A particle in a floor plan of seven rectangles

· · A ·
· · B ·
C D E F
G · · ·

The columns are 4, 4, 2 and 1 wide, and the rows, from the top, 2, 3, 4 and 4 high. Bound the lowest eigenvalue λ of the continuum −∇² in the lettered region, with ψ = 0 on its walls. Where is the coarse lower bound's slack?

Bounds are rounded outwards (lower ones down, upper ones up). Gaps come from the printed bounds.

Enlarging the region lowers λ, so the enclosing 11×13 box gives λ ≥ π²(1/121 + 1/169) ≥ 0.1399. Rounding it into a disc of the same area 70 also lowers it (Faber–Krahn), so λ ≥ 2.4048²π/70 ≥ 0.2595. Along a wall-to-wall chord of length ℓ, the kinetic energy is at least π²/ℓ² per unit probability. Summed over the axis-parallel chords through a point, 1/ℓ² is 1/121 + 1/81 = 202/9801 in E; 1/121 + 1/64 = 185/7744 in C; 1/121 + 1/16 = 137/1936 in D and F; 1/64 + 1/16 = 5/64 in G; 1/81 + 1/4 = 85/324 in A and B. So λ ≥ 202π²/9801 ≥ 0.2034.

The inscribed 11×4 rectangle CDEF gives λ ≤ 137π²/1936 ≤ 0.6985. A better trial state mixes the normalized ground states of two rectangles, each extended by zero: u₁ on CDEF (11×4, level 0.6985) and u₂ on CG (4×8, level 0.7711). Where they overlap, (∫uᵢuⱼ, ∫∇uᵢ·∇uⱼ) is (0.241, 0.0570) for u₁u₂. These are rounded to the safe side, and ψ = 10u₁ + 7u₂ has ∫ψ² ≥ 182.74 and ∫|∇ψ|² ≤ 115.6139, so λ ≤ 0.6327.

Hersch's method gives each shared edge its own number p, and adds p∫ψ² over that edge to the energy on one side and −p∫ψ² on the other, which changes nothing in total. Each rectangle then separates into intervals with these Robin coefficients at their ends (∞ at walls), and λ is at least the lowest rectangle's level. The table gives each interval's two coefficients and its ground state, with rounded constants and coordinates measured within the rectangle, and adds up the exact levels, each rounded down.

rectangle | x ends: ground state | y ends: ground state | level ≥
A | (∞, ∞): sin(πx/2) | (−1.39, ∞): sinh(1.38(2−y)) | 2.467 − 1.902 = 0.565
B | (∞, ∞): sin(πx/2) | (−1.38, 1.39): sinh(1.38(3−y) + 2.8) | 2.467 − 1.905 = 0.562
C | (∞, 0.26): sin(0.510x) | (0.34, ∞): sin(0.534(4−y)) | 0.260 + 0.285 = 0.545
D | (−0.26, 0.24): cosh(0.263(4−x) + 1.5) | (∞, ∞): sin(πy/4) | −0.070 + 0.616 = 0.546
E | (−0.24, 1.02): sin(0.308(2−x) + 0.29) | (∞, 1.38): sin(0.672y) | 0.094 + 0.451 = 0.545
F | (−1.02, ∞): sinh(0.245(1−x)) | (∞, ∞): sin(πy/4) | −0.061 + 0.616 = 0.555
G | (∞, ∞): sin(πx/4) | (∞, −0.34): sinh(0.269y) | 0.616 − 0.073 = 0.543

Hence λ ≥ 0.543, set by G. Subdividing tightens this. Each row below uses the optimal p on its grid for the lower bound, and Rayleigh–Ritz with piecewise biquadratic functions for the upper one. Graded parts grow as 1:3:5:… from both ends.

parts per side | numbers p | functions | lower | upper | gap/upper | time
1 | 6 | 13 | 0.546 | 0.604 | 9.6% | 7 ms
2 equal | 40 | 81 | 0.558 | 0.594 | 6.1% | 10 ms
4 equal | 192 | 385 | 0.572 | 0.590 | 3.1% | 30 ms
8 equal | 832 | 1665 | 0.5807 | 0.5881 | 1.3% | 80 ms
8 graded | 832 | 1665 | 0.5838 | 0.5875 | 0.63% | 70 ms
16 graded | 3456 | 6913 | 0.5862 | 0.5873 | 0.19% | 0.3 s

The certificate's 0.543 closes 86% of the gap between Faber–Krahn's 0.2595 and the upper bound 0.5873.

With undivided rectangles, the best p makes all 7 levels equal, and their Lagrange multipliers act as probabilities. On the best trial state the 7 inequalities have a total slack of 0.5873 − 0.546 ≈ 0.041. The shares, uncertified, are:

rectangle | multiplier | trial probability | slack
C | 51.4% | 53.4% | 74.3%
D | 28.5% | 28.7% | 11.5%
G | 17.6% | 15.0% | 10.3%
E | 2.3% | 2.7% | 3.5%
the other three together | 0.2% | 0.2% | 0.4%